Delsarte–Yudin bounds for 35 axes on ℝP² with the Riesz repulsion 1/r⁴

N = 35 undirected axes in ℝ³ act as classical particles. Two at an angle θ have the distance r = sin θ. The energy E sums 1/r⁴ over all 595 pairs, and E₀ is its minimum.

Bounds are rounded outwards (lower ones down, upper ones up). Gaps come from the printed bounds, and shares of the gap are rounded so that they add up.

With t = cos²θ, a pair has f(t) = 1/(1 − t)². The zonal polynomials of ℝP² are P₁ = (3t − 1)/2, P₂ = (35t² − 30t + 3)/8, P₃ = (231t³ − 315t² + 105t − 5)/16, P₄ = (6435t⁴ − 12012t³ + 6930t² − 1260t + 35)/128, P₅ = (46189t⁵ − 109395t⁴ + 90090t³ − 30030t² + 3465t − 63)/256, P₆ = (676039t⁶ − 1939938t⁵ + 2078505t⁴ − 1021020t³ + 225225t² − 18018t + 231)/1024, … By the addition theorem, each structure factor S_k = 1 + (2/35) Σ_pairs P_k(t) is a sum of squares. For h = Σ c_k P_k,
E = 612.5 c₀ − 17.5 h(1) + Σ_pairs (f − h) + 17.5 Σ_(k≥1) c_k S_k,
so E₀ ≥ 612.5 c₀ − 17.5 h(1) if h ≤ f and c₁, c₂, … ≥ 0.

Where should h touch f? The uniform moments are ⟨t^j⟩ = 1/3, 1/5, 1/7, 1/9, 1/11, 1/13, 1/15, … If S₁ to S_m vanished, a particle's 34 partners would have Σ t^j = 35⟨t^j⟩ − 1 = 32/3, 6, 4, 26/9, 24/11, 22/13, 4/3, … up to j = m. Rule m, the Gauss or Radau quadrature for these sums, puts w partners at each root t of a polynomial. As f's derivatives are nonnegative, its Hermite interpolant there is an h ≤ f. Each has c_k ≥ 0, and proves E₀ ≥ 17.5 Σ w f. The last column is the rule's own 1 + Σ w P_(m+1)(t), which no real configuration can make negative. All entries are calculated from the unrounded t and w.
m | polynomial | t (w) | f(t) | lower bound | S_(m+1)
1 | 51t − 16 | 0.314 (34) | 2.123 | 1263 | −12
2 | t(16t − 9) | 0 (15.04), 9/16 (18.96) | 1.000, 5.224 | 1996 | −9.0
3 | 203t² − 162t + 15 | 0.107 (21.96), 0.691 (12.04) | 1.254, 10.48 | 2689 | −7.0
4 | t(45t² − 46t + 9) | 0 (9.48), 0.264 (16.03), 0.759 (8.49) | 1.000, 1.844, 17.16 | 3232 | −5.2
5 | 66t³ − 81t² + 24t − 1 | 0.050 (15.31), 0.385 (12.04), 0.793 (6.65) | 1.107, 2.644, 23.25 | 3559 | −3.0
6 | t(429t³ − 594t² + 225t − 20) | 0 (6.4), 0.128 (12.02), 0.451 (9.67), 0.805 (5.91) | 1.000, 1.316, 3.320, 26.32 | 3675.2 | 0.57
At m = 7, 1287t⁴ − 1716t³ + 594t² − 36t − 1 has a root outside (0, 1). Rule 6 has S₈ = 8.2, S₉ = −2.9, S₁₀ = 0.19, S₁₁ = 0.45, S₁₂ = 0.69.

For an explicit h of degree 5, round the nodes to 0.05, 0.05, 0.4, 0.4, 0.8, 0.8 (doubled where h is tangent). Calculated unrounded and shown to 4 decimals, f's divided differences are
order 0: 1.108, 1.108, 2.7778, 2.7778, 25, 25
order 1: 2.3327, 4.7707, 9.2593, 55.5556, 250
order 2: 6.9657, 12.8245, 115.7407, 486.1111
order 3: 16.7393, 137.2217, 925.9259
order 4: 160.6432, 1051.6056
order 5: 1187.9499
h = 1.108 + 2.3327(t − 0.05) + 6.9657(t − 0.05)² + 16.7393(t − 0.05)²(t − 0.4) + 160.6432(t − 0.05)²(t − 0.4)² + 1187.9499(t − 0.05)²(t − 0.4)²(t − 0.8)
= 0.6762 + 17.0376t − 214.2933t² + 1015.5621t³ − 1858.8716t⁴ + 1187.9499t⁵
= 10.0312 + 36.814 P₁ + 42.353 P₂ + 33.2886 P₃ + 18.99 P₄ + 6.5841 P₅.
Here f − h = (t − 0.05)²(t − 0.4)²(t − 0.8)² f⁽⁶⁾(ξ)/720 ≥ 0, h(1) = 148.0609 and E₀ ≥ 3553.

Rule 6 violates S₉ ≥ 0. Linear programs go further, with h ≤ f proved in interval arithmetic.
degree | k > 6 held at S_k ≈ 0 | nearest shells t (w) with w ≥ 0.01, uncertified | lower bound | next S_k ≤ −0.002 (k ≤ 22) | seconds
9 | 9 | 0.148 (10.75), 0.458 (9.32), 0.806 (5.86) | 3681.8 | S₁₀ = −2.9 | 0.07
10 | 9, 10 | 0.223 (5.58), 0.472 (8.48), 0.807 (5.78) | 3690.2 | S₁₁ = −2.4 | 0.06
11 | 9, 10, 11 | 0.334 (4.48), 0.496 (6.61), 0.808 (5.7) | 3697.5 | S₁₂ = −1.5 | 0.07
12 | 9, 10, 11, 12 | 0.387 (5.61), 0.52 (4.67), 0.809 (5.65) | 3701.0 | S₁₅ = −1.0 | 0.07
22 | 9, 10, 11, 12, 15, 18, 19 | 0.392 (5.7), 0.522 (4.49), 0.809 (5.65) | 3701.2 | – | 0.1

The best of 1000 numerical descents has, numerically, the point group D4h and 8 kinds of site, with t from 0 to 0.843. Its verified energy gives 3701.2 ≤ E₀ ≤ 3761.8. Relative to the upper bound, the gap is 66% at degree 1, 47% at 2, 29% at 3, 14% at 4, 5.4% at 5, 2.3% at 6, 2.1% at 9, 1.9% at 10, 1.7% at 11, 1.6% at 12 and 1.6% at 22.

Of the remaining gap of 60.6, Σ (f − h) supplies 59.0% (all shares are uncertified, and from unrounded values). Here the trial's pairs are assigned to the relaxed optimum's nearest shell in t:
r | partners, relaxed | partners, trial | share of gap
0.437 | 5.65 | 6.06 | 55.0%
0.691 | 4.49 | 4.57 | 3.6%
0.780 | 5.70 | 5.49 | 0.3%
0.913 | 5.38 | 3.89 | 0.1%
0.937 | 3.22 | 4.23 | under 0.1%
0.974 | 4.56 | 5.03 | under 0.1%
0.999 | 5.02 | 4.74 | under 0.1%
The S_k supply 41.0%, with 5.7% from those that the next table leaves out. Forbidding P_k at degree 22 adds the last column to the relative gap. A 0 means zero within the solvers' tolerance.
k | c_k | relaxed S_k | trial S_k | share of gap | loss
1 | 40.9 | 0 | 0.0033 | 3.9% | 80%
2 | 47.7 | 0 | 0.0025 | 3.4% | 60%
4 | 24.7 | 0 | 0.0032 | 2.3% | 22%
5 | 11.4 | 0 | 0.0069 | 2.3% | 10%
6 | 3.14 | 0 | 0.028 | 2.6% | 3.5%
7 | 0 | 1.6 | 2.3 | 0% | 0
8 | 0 | 5.1 | 3.6 | 0% | 0
9 | 0.755 | 0 | 0.40 | 8.7% | 0.39%
10 | 0.963 | 0 | 0.43 | 12.1% | 0.32%

No slack term can exceed the gap, so a ground state has every r ≥ 0.28 (by interval bounds on the last f − h; the trial's least is 0.396) and S₁ ≤ 60.6/(17.5c₁) ≤ 0.085.